Glauber dynamics of the three-state Potts model on the honeycomb lattice with a site on every edge

Every site of the honeycomb lattice with a site on every edge (each corner site has 3 neighbours; each edge site has 2 neighbours) has a colour a, b or c. A configuration's weight has a factor 1/3 per bond with equal colours. At rate 1 each site is redrawn given the rest. Bound the generator's least nonzero decay rate Δ, for all large periodic systems whose sides are multiples of 6 cells.

All bounds and ranges are rounded outwards (lower limits down, upper ones up). The percentage width comes from the printed bounds.

Dobrushin's bound. A one-site difference between two coupled copies heals at rate 1. It spreads to a neighbour no faster than its influence, the total variation by which it changes that neighbour's law. So Δ ≥ 1 − Σ influence. Throughout, outside neighbours are treated as independent, even if shared or adjacent, which only adds cases. A site's law, as one neighbour (the partner) changes, with one row for each value of its odds, up to symmetry:
other neighbours | odds a:b:c without the partner | odds if the partner is a, b, c | influence
corner site:
ab | 1:1:3 | 1:3:9, 3:1:9, 1:1:1 | 14/39
aa | 1:9:9 | 1:27:27, 1:3:9, 1:9:3 | 6/13
edge site:
a | 1:3:3 | 1:9:9, 1:1:3, 1:3:1 | 2/5
Here weighting corner and edge sites 7:6 multiplies each term by the neighbour's weight over the site's, and 1 − max((18/7)·2/5, (7/3)·6/13) is −1/13, so it fails.

Pairs. Minus the generator is a sum H of projectors hₓ = 1 − (conditional average over site x), which commute unless adjacent, so H² ≥ H + Σ{h,h′} over bonds. Also {h,h′} ≥ −c(th + h′/t) for any t > 0, with c the two sites' maximal correlation given the rest. The largest distinct values:
their odds without each other | joint weights | c²
1:9:9, 1:3:3 | [[1,9,9], [27,27,81], [27,81,27]] | 12/65
1:9:9, 3:1:3 | [[1,1,3], [27,3,27], [27,9,9]] | 0.101
1:1:3, 1:3:3 | [[1,9,9], [3,3,9], [9,27,9]] | 0.128
1:1:3, 3:3:1 | [[1,3,1], [3,1,1], [9,9,1]] | 4/65
So c ≤ 0.4297. Then weighting corner and edge sites 5:4 multiplies each term by the neighbour's weight over the site's, and 1 − max((12/5)·0.4297, (5/2)·0.4297) is about −0.074, so it fails.

The coefficient of h may depend on the other sites, which h leaves alone. An exact check shows {h,h′} + ah + a′h′ ≥ 0 with these a, listed by the site's odds without its partner, for partner a, b, c:
corner site: 1:9:9 → 0.311, 0.427, 0.427; 1:1:3 → 0.253, 0.253, 0.311; 1:3:1 → 0.253, 0.311, 0.253; 9:1:9 → 0.427, 0.311, 0.427; 3:1:1 → 0.311, 0.253, 0.253; 9:9:1 → 0.427, 0.427, 0.311
edge site: 1:3:3 → 0.466, 0.466, 0.466; 3:1:3 → 0.466, 0.466, 0.466; 3:3:1 → 0.466, 0.466, 0.466
Over its bonds, a site's a add up, for example, to 0.427 + 2·0.253 = 0.933 amid aab (corner); 0.427 + 2·0.253 = 0.933 amid aac (corner); 2·0.253 + 0.427 = 0.933 amid abb (corner); 0.311 + 0.311 + 0.311 = 0.933 amid abc (corner); 0.466 + 0.466 = 0.932 amid ab (edge); 0.466 + 0.466 = 0.932 amid ac (edge); 0.466 + 0.466 = 0.932 amid bc (edge). The largest possible sum is 0.933, so Δ ≥ 0.067.

Clusters. A semidefinite program shares the products in H² among the bonds and the connected sets of k sites, so that each set's Σb{h,h′} + Σah is ≥ 0 for every boundary. Then Δ ≥ 1 − Σa, summed over the sets that contain a site.
k | shapes | boundary cases | Δ ≥ (each a constant) | Δ ≥ (each a depends on the neighbours) | unknowns in the latter | seconds
2 | 1 | 18 | fails (≈ −0.052) | 0.0695 | 27 | 0.06
3 | 2 | 57 | 0.218 | 0.263 | 82 | 1
4 | 2 | 82 | 0.297 | 0.313 | 117 | 31
Without the positive products of non-neighbours, k = 4 gives 0.233.

Upper bound. Δ ≤ ⟨H²⟩/⟨H⟩ for any test function. Take Σεₓuₓ, with u = 0, 1, −1 on a, b, c and ε alternating in sign, of size 4:3 on corner and edge sites. With dₓ = hₓuₓ, the ratio is 1 + 2Σ_bonds Re(ε*ε′)⟨dd′⟩/Σ_sites |ε|²⟨d²⟩. Each average lies between its extremes over all boundary conditions of a surrounding patch:
patch | ⟨d²⟩ corner | ⟨d²⟩ edge | ⟨dd′⟩ | Δ ≤
5 sites (0.03 s) | 0.391 to 0.58 | 0.454 to 0.674 | 0.088 to 0.168 | 0.656
10 sites (0.1 s) | 0.464 to 0.544 | 0.527 to 0.594 | 0.117 to 0.149 | 0.497
12 sites (0.5 s) | 0.475 to 0.527 | 0.53 to 0.58 | 0.12 to 0.145 | 0.469
Per cell, the last is 1 + (−144·0.12)/(32·0.527 + 27·0.58). So 0.313 ≤ Δ ≤ 0.469, a width of 33% of the upper bound.